The transverse-field Ising model on a 13-site fragment of the face-centred cubic lattice, at Γ = 2

With Pauli matrices on 13 sites, H = C − Γ Σ Xᵢ and C = Σ J ZᵢZⱼ over 20 bonds:
J = 2 on 5–8, 6–11, 7–9, 7–10
J = 1 on 1–7, 1–9, 2–7, 2–10, 3–8, 4–11
J = −1 on 1–3, 2–4, 3–5, 3–9, 4–6, 4–10, 7–12, 7–13, 9–12, 10–13
Bound the lowest energy E₀.

Bounds are rounded outwards (lower ones down, upper ones up), and the values g(b) are rounded down before they are summed. Errors come from the printed bounds.

C is least, −16, in 8 configurations, such as {1…6,9,10} down, which frustrates 1–9, 2–10, 9–12, 10–13. So −16 − 13×2 = −42 ≤ E₀ ≤ −26, the energy with every X = 1. Give each site half of its bonds' energy, of size at most ½Σ|J|. Xᵢ anticommutes with that, so E₀ ≥ −2×√(2² + 1²) − 6×√(2² + 1.5²) − 2×√(2² + 2²) − 2×√(2² + 2.5²) − √(2² + 4²) ≥ −36.005. That ignores frustration. Sharing out only 0.95C, and bounding the rest by C's minimum, E₀ ≥ −0.05×16 − 2×√(2² + 0.95²) − 6×√(2² + 1.425²) − 2×√(2² + 1.9²) − 2×√(2² + 2.375²) − √(2² + 3.8²) ≥ −35.985.

No off-diagonal element is positive, so E₀ ≥ min Hψ/ψ over configurations, for any ψ > 0 (Barta). Take ψ = r^(C/2) with r = 0.826. If flipping site i raises C by 2bᵢ, then Hψ/ψ = Σ g(bᵢ) with g(b) = −b/2 − 2×0.826ᵇ, which is at least −4.434 at b = 8, −3.636 at 6, −3.27 at 5, −2.932 at 4, −2.628 at 3, −2.365 at 2, −2.152 at 1, −2 at 0, −1.922 at −1, −1.932 at −2, −2.049 at −3, −2.297 at −4, −2.702 at −5, −3.298 at −6, −5.23 at −8. The worst configuration at 9 of the 19 values of C:
C | configurations | down spins of the worst | Hψ/ψ
−16 | 8 | {1…6,9,10} | g(8) + 2g(4) + 4g(3) + 4g(1) + 2g(0) ≥ −33.418
−14 | 48 | {1,3,4,5,6,9,10} | g(6) + g(4) + 5g(3) + g(2) + 2g(1) + 2g(0) + g(−1) ≥ −32.299
−12 | 112 | {1,2,4,6,8,9,10} | g(8) + g(4) + 4g(3) + 2g(1) + 3g(0) + 2g(−1) ≥ −32.026
−4 | 876 | {1…7,9,10,12} | 2g(4) + 4g(3) + g(2) + 3g(−1) + g(−2) + g(−3) + g(−6) ≥ −31.786
0 | 1206 | {1…7,9,10} | 2g(4) + 4g(3) + 2g(−1) + 2g(−2) + 2g(−3) + g(−8) ≥ −33.412
2 | 1000 | {1,7…11} | 5g(3) + g(2) + g(0) + 2g(−2) + 2g(−3) + g(−5) + g(−6) ≥ −31.467
4 | 864 | {1,2,4,6…10} | g(4) + 4g(3) + g(0) + g(−1) + 2g(−2) + 2g(−3) + g(−5) + g(−8) ≥ −33.26
8 | 390 | {1,2,7…11} | 4g(3) + 2g(0) + 2g(−2) + 2g(−3) + 2g(−5) + g(−8) ≥ −33.108
20 | 8 | {1,2,7,9,10} | 2g(−1) + 4g(−2) + 4g(−3) + 2g(−5) + g(−8) ≥ −30.402
The other 10 values of C give at least −32.453, so Barta's bound is E₀ ≥ −33.418.

The eigenvector certifies −29.77129 ≤ E₀ ≤ −29.77128. It has mean X ≈ 0.86, and weight ≈ 0.051 on the 8 minima of C. Optimized Barta and Rayleigh bounds, with sizes counted after symmetry, and errors from that upper end relative to the 3.77128 that it gains below −26:
  log ψ ∝ C (1 parameter): −33.410 (96.5%) and −29.624 (3.9%)
  a weight per bond (10 parameters, 0.1 s): −31.070 (34%) and −29.683 (2.3%)
  + ZᵢZⱼ at distance 2 (23 parameters, 0.4 s): −30.398 (17%) and −29.754 (0.46%)
  + all ZᵢZⱼ (42 parameters, 0.5 s): −30.203 (11%) and −29.7670 (0.11%)
  + any function of each bᵢ (54 parameters, 2 s): −29.943 (4.6%) and −29.7699 (0.037%)
Minimizing ⟨H⟩ subject only to ⟨O†O⟩ ≥ 0 needs no enumeration. It gives −30.113 (9.1%; 133 moments) with O spanned by 1 and single Paulis, −30.113 (9.1%; 314 moments) with bond ZZ too and −29.783 (0.31%; 2206 moments, 4 s) with all bond strings.

The two simple lower bounds at other fields, each retuned, with wC shared out among the sites and the rest bounded by C's minimum:
Γ | w | anticommutation ≥ | r | Barta ≥ | E₀ ≤
0.25 | 0.1 | −18.51 | 0.612 | −17.42 | −16.66
1 | 0.45 | −26.00 | 0.749 | −23.41 | −20.45
3 | 1 | −46.48 | 0.868 | −44.64 | −41.53
10 | 1 | −132.56 | 0.9527 | −131.98 | −130.78